Anticommutation bounds for the XY model on a polyhedron of 2 triangles and 9 quadrilaterals

With Pauli matrices X, Y, Z on 12 sites, H is the sum of
4XᵢXⱼ − YᵢYⱼ on i–j = 1–2, 1–6, 1–8, 2–3, 2–5, 3–4, 3–8, 3–9, 4–5, 4–12, 5–6, 5–11, 6–7, 6–11, 7–8, 7–10, 8–9, 9–10, 9–12, 10–11, 11–12
Bound its lowest eigenvalue E₀.

Bounds, including those on the stars' eigenvalues, are rounded outwards (lower ones down, upper ones up). Percentages come from the printed bounds.

The 42 terms alone give E₀ ≥ −21×4 − 21×1 = −105. If strings P anticommute in pairs, (Σ cP)² = Σ c². Split H into such groups, and add up their minima:
  4X₁X₂ − Y₁Y₆ ≥ −√17
  −Y₁Y₂ + 4X₁X₈ ≥ −√17
  4X₁X₆ − Y₆Y₁₁ ≥ −√17
  −Y₁Y₈ + 4X₈X₉ ≥ −√17
  4X₂X₃ − Y₃Y₈ ≥ −√17
  −Y₂Y₃ + 4X₂X₅ ≥ −√17
  −Y₂Y₅ + 4X₅X₁₁ ≥ −√17
  4X₃X₄ − Y₄Y₅ ≥ −√17
  −Y₃Y₄ + 4X₃X₉ ≥ −√17
  4X₃X₈ − Y₇Y₈ ≥ −√17
  −Y₃Y₉ + 4X₉X₁₂ ≥ −√17
  4X₄X₅ − Y₄Y₁₂ ≥ −√17
  4X₄X₁₂ − Y₉Y₁₂ ≥ −√17
  4X₅X₆ − Y₆Y₇ ≥ −√17
  −Y₅Y₆ + 4X₆X₇ ≥ −√17
  −Y₅Y₁₁ + 4X₆X₁₁ ≥ −√17
  4X₇X₈ − Y₈Y₉ ≥ −√17
  4X₇X₁₀ − Y₉Y₁₀ ≥ −√17
  −Y₇Y₁₀ + 4X₉X₁₀ ≥ −√17
  4X₁₀X₁₁ − Y₁₁Y₁₂ ≥ −√17
  −Y₁₀Y₁₁ + 4X₁₁X₁₂ ≥ −√17
So E₀ ≥ −21×√17 ≥ −86.586.

Or split H into stars, each with half of each of one site's bonds. Their lowest eigenvalues are at least −6.106 for {1,2,4,7,10,12} and −8.085 for {3,5,6,8,9,11}, so E₀ ≥ −85.146.

From above, take a stabilizer state with X₁X₂ = X₁X₆ = X₁X₈ = X₂X₃ = X₂X₅ = X₃X₄ = X₃X₉ = X₄X₁₂ = X₅X₁₁ = X₆X₇ = X₉X₁₀ = −1. Then X₃X₈ = X₁X₂·X₁X₈·X₂X₃ = −1, X₄X₅ = X₂X₃·X₂X₅·X₃X₄ = −1, X₅X₆ = X₁X₂·X₁X₆·X₂X₅ = −1, X₇X₈ = X₁X₆·X₁X₈·X₆X₇ = −1, X₉X₁₂ = X₃X₄·X₃X₉·X₄X₁₂ = −1, X₁₀X₁₁ = X₂X₃·X₂X₅·X₃X₉·X₅X₁₁·X₉X₁₀ = −1, X₁₁X₁₂ = X₂X₃·X₂X₅·X₃X₄·X₄X₁₂·X₅X₁₁ = −1, X₆X₁₁ = X₁X₂·X₁X₆·X₂X₅·X₅X₁₁ = +1 (frustrated), X₇X₁₀ = X₁X₂·X₁X₆·X₂X₃·X₃X₉·X₆X₇·X₉X₁₀ = +1 (frustrated) and X₈X₉ = X₁X₂·X₁X₈·X₂X₃·X₃X₉ = +1 (frustrated). The other 21 terms average 0, as each anticommutes with one of these (Y₁Y₂ with X₁X₆, Y₁Y₆ with X₁X₂, Y₁Y₈ with X₁X₂, Y₂Y₃ with X₁X₂, Y₂Y₅ with X₁X₂, Y₃Y₄ with X₂X₃, Y₃Y₈ with X₁X₈, Y₃Y₉ with X₂X₃, …). So E₀ ≤ −18×4 + 3×4 = −60.

A Lanczos vector on 4096 states certifies E₀ ≤ −61.67118. Relative to that upper bound, the groups are 40% off, the stars 38% and the stabilizer state 2.7%. A moment bound minimizes ⟨H⟩ requiring only ⟨O†O⟩ ≥ 0, for O in the span of 1 and:
  the 36 single Paulis (30 moments after symmetry): E₀ ≥ −89.758, 46% off
  the 42 terms, knowing only which anticommute (Lovász): E₀ ≥ −86.586, 40% off
  the terms, with their true products (79 moments): E₀ ≥ −64.675, 4.9% off
  + all strings on a site or bond (333 moments, 0.4 s): E₀ ≥ −63.053, 2.2% off
  + products of touching terms (840 moments, 4 s): E₀ ≥ −61.703, 0.052% off
  + products of any two terms (3528 moments, 600 s): E₀ ≥ −61.6715, <0.001% off

Uncertified means of each type of term:
term | Lovász | last relaxation | a ground state
XX | −0.970 | −0.695 | −0.695
YY | 0.243 | 0.158 | 0.158